Lehmann's bounds on four ¹Σ⁺ levels of CH₃⁷⁺ (line with spacings R, 2R and R, R = 1 bohr)

Two electrons move in the continuum around fixed nuclei: C, H(1), H(2) and H(3) lie on a line in that order, with spacings R, 2R and R, where R = 1. In atomic units Ĥ = h₁ + h₂ + 1/r₁₂, with h = −∇²/2 − 6/r_C − 1/r_H(1) − 1/r_H(2) − 1/r_H(3). Energies omit the nuclear repulsion, 1/1 + 6/1 + 1/2 + 1/3 + 6/3 + 6/4 ≈ 11.333. The point group is C∞v, of whose rotations about the z axis only multiples of 45° are used to sort the states. In the sector ¹Σ⁺ (totally symmetric), the levels are E₀ ≤ E₁ ≤ …, with each multiplet counted once. Enclose the lowest few together.

Energy bounds are rounded outwards (lower ones and ρ down, upper ones up), and certified gaps are rounded up. Heights above E₀ and their percentages come from the printed bounds.

The states of h below −1.88 are counted by the eigenvalues above 1 of its Birman–Schwinger kernel. Expanding that in 2024 Sturmians, with a bound on the rest, shows that eigenvalue number 29 is at most 0.992, so there are only 28: 10×σ + 5×π + 3×δ + φ. Gaussian orbitals |i⟩ approximate those, and 3×π + 6×σ + δ more allow for correlation. Bounds on their residuals prove h ≥ Σ eᵢ|i⟩⟨i| − 1.88(1 − P), where P projects on all 42. These are the main ones used below, with their radius about the centre of charge, their mean inverse distance from each kind of centre (which shows where they sit) and their e:

orbital | √⟨r²⟩ | ⟨1/r_C⟩ | ⟨1/r_H(1)⟩ | ⟨1/r_H(2)⟩ | ⟨1/r_H(3)⟩ | e
1σ | 0.931 | 6.01 | 1.00 | 0.33 | 0.25 | −19.620
2σ | 0.793 | 1.48 | 1.75 | 0.42 | 0.30 | −6.762
3σ | 1.59 | 1.55 | 0.66 | 0.29 | 0.22 | −5.665
4σ | 1.7 | 0.67 | 0.87 | 0.92 | 0.55 | −4.046
5σ | 2.1 | 0.64 | 0.87 | 0.82 | 0.67 | −3.461
6σ | 2.1 | 0.64 | 0.67 | 0.61 | 0.55 | −3.239
7σ | 2.7 | 0.72 | 0.42 | 0.23 | 0.19 | −2.822

Without repulsion a configuration has its bare energy, the sum of its e. A state with an electron outside P is only known to lie above −19.620 − 1.88 = −21.500, a ceiling on every bound from these orbitals. Bazley's projection restores part of the repulsion: by Cauchy–Schwarz, 1/r₁₂ is at least the operator that is (Q r₁₂ Q)⁻¹ on a set Q of configurations and 0 elsewhere, so that replacement lowers every level.

Alone in Q, a configuration is lifted by 1/⟨r₁₂⟩, which is less than its true ⟨1/r₁₂⟩, while the others stay at their bare energies. The lowest few are:

sector | configuration | bare | ⟨r₁₂⟩ | bare + 1/⟨r₁₂⟩ | ⟨1/r₁₂⟩
¹Σ⁺ | (1σ)² | −19.620 − 19.620 = −39.240 | 0.3641 | −36.49 | 3.76
¹Σ⁺ | 1σ 2σ | −19.620 − 6.762 = −26.382 | 0.9149 | −25.29 | 1.47
¹Σ⁺ | 1σ 3σ | −19.620 − 5.665 = −25.285 | 0.9361 | −24.22 | 1.50
¹Σ⁺ | 1σ 4σ | −19.620 − 4.046 = −23.666 | 2.153 | −23.20 | 0.664
¹Σ⁺ | 1σ 5σ | −19.620 − 3.461 = −23.081 | 2.277 | −22.64 | 0.647
¹Σ⁺ | 1σ 6σ | −19.620 − 3.239 = −22.859 | 2.274 | −22.42 | 0.628
¹Σ⁺ | 1σ 7σ | −19.620 − 2.822 = −22.442 | 2.015 | −21.95 | 0.704

That projection supplies a ρ ≤ Eₙ. Take the lowest n Ritz functions ψ of K correlated Gaussians, with upper bounds λ and residuals r = (Ĥ − λ)ψ. If their matrix of (Ĥ − x)(Ĥ − ρ) has k negative eigenvalues, then at least k levels lie between x and ρ, so Eₙ₋ₖ > x. That is Lehmann's bound. Even with half its kinetic energy, h is certified to stay above −42. So with T the electrons' kinetic energy and any s > 0, Ĥ + c ≥ (T + s)/2 for c = 84 + s/2. Dividing the product by Ĥ + c gives a weighted bound, in which (ρ + c)μ takes the place of ‖r‖² when x is near λ, for a certified μ ≥ 2⟨r|(T + s)⁻¹|r⟩. For comparison, "one by one" estimates the gap from applying that to single functions from the top down, each taking as its ρ the better of the result for the level above and Bazley's bound on it.

¹Σ⁺ has 16·17/2 (σ⊗σ) + 8·9/2 (π⊗π) + 4·5/2 (δ⊗δ) + 1·2/2 (φ⊗φ) = 183 configurations. With Q made from the lowest orbitals:

orbitals | size of Q | E₀ ≥ | E₁ ≥ | E₂ ≥ | E₃ ≥ | E₄ ≥
1 | 1 | −36.494 | −26.382 | −25.285 | −23.666 | −23.081
2 | 3 | −36.460 | −25.285 | −25.269 | −23.666 | −23.081
4 | 4 | −36.453 | −25.285 | −25.265 | −23.666 | −23.081
5 | 7 | −36.404 | −25.263 | −24.172 | −23.666 | −23.081
7 | 16 | −36.398 | −25.232 | −24.168 | −23.169 | −22.859
12 | 25 | −36.388 | −25.209 | −24.164 | −23.162 | −22.539
18 | 47 | −36.374 | −25.205 | −24.121 | −23.162 | −22.516
28 | 77 | −36.366 | −25.190 | −24.119 | −23.156 | −22.498
35 | 126 | −36.281 | −25.131 | −24.041 | −23.143 | −22.460
42 | 183 | −35.883 | −25.059 | −23.950 | −23.131 | −22.436

Take n = 4, ρ = −22.436, s = 20 and c = 94. In brackets is each Ritz value's gap to its weighted lower bound, with both rounded outwards:

K | λ₀ | λ₁ | λ₂ | λ₃ | seconds
8 | −34.899 (no bound) | −24.175 (no bound) | −23.153 (no bound) | −22.402 (no bound) | 0.4
16 | −35.498 (18.674) | −24.817 (15.094) | −23.679 (12.907) | −22.825 (7.267) | 0.8
32 | −35.558 (0.319) | −24.942 (6.207) | −23.848 (3.275) | −23.024 (3.075) | 1.7
64 | −35.578 (0.026) | −24.983 (0.302) | −23.870 (1.019) | −23.072 (1.199) | 4.6
128 | −35.5795 (0.0037) | −24.987 (0.031) | −23.873 (0.045) | −23.081 (0.264) | 14
256 | −35.57976 (0.00064) | −24.9879 (0.0041) | −23.8742 (0.0066) | −23.082 (0.032) | 62

At K = 256, the certified gaps compare with the estimates from the matrix's diagonal alone:

level | ‖r‖²/(ρ − λ) | unweighted gap | μ(ρ + c)/(ρ − λ) | weighted gap | one by one
E₀ | 14.6/13.14376 ≈ 1.1 | 8.8 | 0.000117·71.564/13.14376 ≈ 0.00064 | 0.00064 | 0.00076
E₁ | 13.2/2.5519 ≈ 5.2 | 12 | 0.000145·71.564/2.5519 ≈ 0.0041 | 0.0041 | 0.0092
E₂ | 15.7/1.4382 ≈ 11 | 11 | 0.000130·71.564/1.4382 ≈ 0.0065 | 0.0066 | 0.012
E₃ | 13.7/0.646 ≈ 21 | 7.0 | 0.000283·71.564/0.646 ≈ 0.031 | 0.032 | 0.031

Unweighted, λ − ‖r‖²/(ρ − λ) is lower for the top function (about −44.08) than for the first (−36.68), and counting down from ρ gives the lowest bound to E₀.

level | leading configurations (uncertified) | best enclosure | height above E₀
E₀ | (1σ)² 99% | [−35.58040, −35.57976] | —
E₁ | 1σ 2σ 96% | [−24.9920, −24.9879] | [10.58776, 10.59250] (±0.022%)
E₂ | 1σ 3σ 95% | [−23.8808, −23.8742] | [11.69896, 11.70620] (±0.031%)
E₃ | 1σ 4σ 82%, 1σ 5σ 12% | [−23.114, −23.082] | [12.46576, 12.49840] (±0.13%)